Rydberg blockade on a king's graph with vacancies (17 atoms), at detuning Δ = −1

17 atoms sit on a square grid of spacing 1 (dots are empty):
  1  2  3  4  5  6
  7  8  9 10 11 12
 13 14 15  . 16  .
  .  .  .  . 17  .
A radius of 1.6 blockades 40 pairs. No such pair may be doubly excited. In units of half the Rabi frequency, H = −Σ σˣᵢ − Δk on the allowed configurations, where k counts excited atoms and Δ = −1. Bound the lowest energy E₀.

Bounds, including those on Hψ/ψ, ⟨k⟩ and the cliques' levels, are rounded outwards (lower ones down, upper ones up). Widths come from the printed bounds.

Keeping the blockade only inside the cliques {1,2,7,8}, {3,4,9,10}, {5,6,11,12}, {13,14}, {15}, {16,17} enlarges the space, which can only lower the energy. Each clique is then a superatom whose drive grows as √size, with lowest level −(−1 + √(1 + 4×4))/2 > −1.562, −(−1 + √(1 + 4×2))/2 = −1 and −(−1 + √(1 + 4×1))/2 > −0.619, so E₀ ≥ −3×1.562 − 2×1 − 0.619 = −7.305.

Off-diagonal elements are ≤ 0, so E₀ ≥ min Hψ/ψ for any ψ > 0 (Barta). The N(k) configurations with k excitations leave at most F(k) atoms free to be excited. Take ψ = 0.45ᵏ. Then Hψ/ψ (last column) is lowest for an excited set that leaves the most free:
k | N | such a set | its free atoms | F | −k/0.45 + k − 0.45F ≥
0 | 1 | {} | {1…17} | 17 | −7.65
1 | 17 | {17} | {1…15} | 15 | −7.98
2 | 96 | {1,13} | {3,4,5,6,9,10,11,12,15,16,17} | 11 | −7.4
3 | 221 | {1,13,17} | {3,4,5,6,9,10,11,12,15} | 9 | −7.72
4 | 224 | {1,3,13,15} | {5,6,11,12,16,17} | 6 | −7.59
5 | 94 | {1,3,13,15,17} | {5,6,11,12} | 4 | −7.92
6 | 12 | {1,3,5,13,15,16} | {} | 0 | −7.34
So this ψ gives E₀ ≥ −7.98. From above, ψ = 0.4ᵏ weights the rows by N×0.16ᵏ ≈ 1, 2.72, 2.46, 0.905, 0.147, 0.00986, 0.000201. The unrounded weights give ⟨k⟩ ≥ 1.5178, so E₀ ≤ −(−1 + 2/0.4)⟨k⟩ ≤ −6.07.

Now let ψ be any function of k. Barta gives E₀ ≥ −7.66 if every ratio r(k) = ψ(k+1)/ψ(k) has F(k)r(k) ≤ 7.66 + k − k/r(k−1). Rounding each down:
  r(0) = 7.66/17 → 0.45
  r(1) = (7.66 + 1 − 1/0.45)/15 → 0.429
  r(2) = (7.66 + 2 − 2/0.429)/11 → 0.454
  r(3) = (7.66 + 3 − 3/0.454)/9 → 0.45
  r(4) = (7.66 + 4 − 4/0.45)/6 → 0.461
  r(5) = (7.66 + 5 − 5/0.461)/4 → 0.453
and finally 7.66 + 6 − 6/0.453 ≈ 0.41 ≥ 0. This is a tridiagonal eigenproblem with squared off-diagonals (k+1)F(k) = 17, 30, 33, 36, 30, 24. Rayleigh's upper bound replaces F(k) by its mean (k+1)N(k+1)/N(k), giving 17, 2²×96/17 ≈ 22.6, 3²×221/96 ≈ 20.7, 4²×224/221 ≈ 16.2, 5²×94/224 ≈ 10.5, 6²×12/94 ≈ 4.60.

Barta's and Rayleigh's bounds, each optimized separately, with parameters counted after symmetry and widths relative to the 6.2255 that driving provably gains:
  ψ(k), from the two tridiagonal eigenvalues (6 parameters): [−7.6548, −6.0897], 25%
  a factor per excited atom (17 parameters, 0.1 s): [−6.9853, −6.2148], 12%
  × a function of k (22 parameters, 0.1 s): [−6.6579, −6.2178], 7.1%
  × a factor per free atom (35 parameters, 0.3 s): [−6.2793, −6.2251], 0.87%
  × pair factors at distance 2 in the blockade graph (69 parameters, 1 s): [−6.2469, −6.2253], 0.35%
  eigenvector (all 665 configurations): [−6.2256, −6.2255]

Eigenvectors also give E₀ ≥ −5.8505 at Δ = −1.25 and −6.6414 at −0.75. By concavity in Δ, the ground state's ⟨k⟩ lies between 4(6.2255 − 5.8505) = 1.5 and 4(6.6414 − 6.2255) = 1.6636.